Three strictly correlated electrons in a nanocrystal of 14 cubes

In continuous space, the density ρ is constant on unit cubes, listed with their lowest corners: A (1,0,0) 0.25, B (2,1,0) 0.1, C (1,2,0) 0.1, D (1,0,1) 0.25, E (2,0,1) 0.1, F (2,1,1) 0.3, G (1,2,1) 0.25, H (2,2,1) 0.3, J (3,2,1) 0.15, K (1,0,2) 0.2, L (1,1,2) 0.3, M (2,1,2) 0.15, P (0,2,2) 0.3, Q (1,2,2) 0.25. Pairs at distance d repel with w = 1/d. V is the least mean repulsion of any plan, a joint distribution of the 3 positions with density ρ.

Bounds on V are rounded outwards (lower ones down, upper ones up). Gaps come from the printed numbers.

With ∫rρ = (5.45, 5.05, 5.25) and ∫r²ρ = 33.40, the mean d² of a pair is at most about (33.40 − 82.77/3) = 5.81, which would need a fixed centre of mass. As w is falling and convex in d², V ≥ 1.244.

A plan on cell centres becomes a continuous one, with the same distances, when all particles slide together across their cells. This one gives V ≤ 1.457:
probability | cells | d² | repulsion, rounded
0.1 | AFQ | 3, 8, 3 | 0.5774 + 0.3536 + 0.5774 = 1.5084
0.05 | AGM | 5, 6, 3 | 0.4472 + 0.4082 + 0.5774 = 1.4328
0.1 | AHL | 6, 5, 3 | 0.4082 + 0.4472 + 0.5774 = 1.4328
0.1 | BMP | 4, 9, 5 | 0.5000 + 0.3333 + 0.4472 = 1.2805
0.1 | CFL | 3, 5, 2 | 0.5774 + 0.4472 + 0.7071 = 1.7317
0.2 | DHP | 5, 6, 5 | 0.4472 + 0.4082 + 0.4472 = 1.3026
0.05 | DJQ | 8, 5, 5 | 0.3536 + 0.4472 + 0.4472 = 1.2480
0.1 | EGL | 5, 3, 2 | 0.4472 + 0.5774 + 0.7071 = 1.7317
0.1 | FKQ | 3, 3, 4 | 0.5774 + 0.5774 + 0.5000 = 1.6548
0.1 | GJK | 4, 5, 9 | 0.5000 + 0.4472 + 0.3333 = 1.2805

For a lower bound, take any plan and round each coordinate up or down at random, independently and without bias, to a mesh of spacing h. That adds a variance of h²/6 on average, so if w″ ≤ κ the repulsion rises by at most κh²/6 for each pair and axis, or 3κh²/2 in all. Lowering 1/d to (3c² − d²)/(2c³) for d < c makes κ = 2/c³. Whatever the plan, each cell's weight goes equally to its corners, giving node occupations m. So for any potential u on the nodes, the rounded plan costs at least the mesh bound, Σmu + min(repulsion − Σu), minimized over all their configurations. For h = 1 and c = 2.5, with an optimal u rounded:
y = 0, z = 0, x = 1, 2: m = 0.03125, 0.03125; u = 0, 0.04
y = 1, z = 0, x = 1, 2, 3: m = 0.03125, 0.04375, 0.0125; u = 0.14, 0.177, 0.102
y = 2, z = 0, x = 1, 2, 3: m = 0.0125, 0.025, 0.0125; u = 0.162, 0.22, 0.128
y = 3, z = 0, x = 1, 2: m = 0.0125, 0.0125; u = 0.087, 0.122
y = 0, z = 1, x = 1, 2, 3: m = 0.0625, 0.075, 0.0125; u = 0.149, 0.187, 0.109
y = 1, z = 1, x = 1, 2, 3: m = 0.0625, 0.125, 0.0625; u = 0.323, 0.386, 0.27
y = 2, z = 1, x = 1, 2, 3, 4: m = 0.04375, 0.13125, 0.10625, 0.01875; u = 0.366, 0.429, 0.313, 0.094
y = 3, z = 1, x = 1, 2, 3, 4: m = 0.04375, 0.08125, 0.05625, 0.01875; u = 0.239, 0.295, 0.202, 0.021
y = 0, z = 2, x = 1, 2, 3: m = 0.05625, 0.06875, 0.0125; u = 0.179, 0.236, 0.147
y = 1, z = 2, x = 1, 2, 3: m = 0.09375, 0.1625, 0.06875; u = 0.381, 0.439, 0.32
y = 2, z = 2, x = 0, 1, 2, 3, 4: m = 0.0375, 0.1375, 0.19375, 0.1125, 0.01875; u = 0.214, 0.424, 0.489, 0.357, 0.125
y = 3, z = 2, x = 0, 1, 2, 3, 4: m = 0.0375, 0.1, 0.1, 0.05625, 0.01875; u = 0.12, 0.295, 0.348, 0.243, 0.056
y = 0, z = 3, x = 1, 2: m = 0.025, 0.025; u = 0.103, 0.141
y = 1, z = 3, x = 1, 2, 3: m = 0.0625, 0.08125, 0.01875; u = 0.264, 0.314, 0.212
y = 2, z = 3, x = 0, 1, 2, 3: m = 0.0375, 0.10625, 0.0875, 0.01875; u = 0.122, 0.305, 0.357, 0.244
y = 3, z = 3, x = 0, 1, 2: m = 0.0375, 0.06875, 0.03125; u = 0.047, 0.197, 0.243
Rounded down, Σmu is 0.8819 and the minimum is 0.2865, with particles at (1, 1, 1), (2, 3, 2) and (3, 1, 3).

Finer meshes, with upper bounds from sliding plans across cells of side h (the best of which stands for V in gap/V), give
h | nodes | c | mesh bound | 3κh²/2, rounded up | V ≥ | V ≤ | gap/V | time
1 | 52 | 2.5 | 1.168 | 0.192 | 0.976 | 1.457 | 36% | 0.06 s
1/2 | 241 | 2.2 | 1.266 | 0.071 | 1.195 | 1.354 | 12% | 1 s
None of these lower bounds beats the first one, from the moments.

Averages over the finest plan (uncertified):
one electron in | the others' centre | nearest neighbour
A, around (1.5, 0.5, 0.5) | (2.0, 2.1, 2.1) | 2.2
B, around (2.5, 1.5, 0.5) | (1.5, 1.8, 2.3) | 2.1
C, around (1.5, 2.5, 0.5) | (1.9, 1.5, 2.2) | 2.2
D, around (1.5, 0.5, 1.5) | (2.0, 2.3, 2.0) | 2.0
E, around (2.5, 0.5, 1.5) | (1.5, 2.2, 1.9) | 2.1
F, around (2.5, 1.5, 1.5) | (1.3, 1.8, 2.0) | 1.9
G, around (1.5, 2.5, 1.5) | (2.1, 1.2, 1.9) | 1.9
H, around (2.5, 2.5, 1.5) | (1.4, 1.3, 1.9) | 1.9
J, around (3.5, 2.5, 1.5) | (1.5, 1.4, 1.8) | 2.2
K, around (1.5, 0.5, 2.5) | (1.9, 2.2, 1.6) | 2.0
L, around (1.5, 1.5, 2.5) | (2.1, 1.8, 1.2) | 1.9
M, around (2.5, 1.5, 2.5) | (1.4, 1.7, 1.4) | 1.9
P, around (0.5, 2.5, 2.5) | (2.2, 1.4, 1.5) | 2.2
Q, around (1.5, 2.5, 2.5) | (2.0, 1.3, 1.5) | 2.0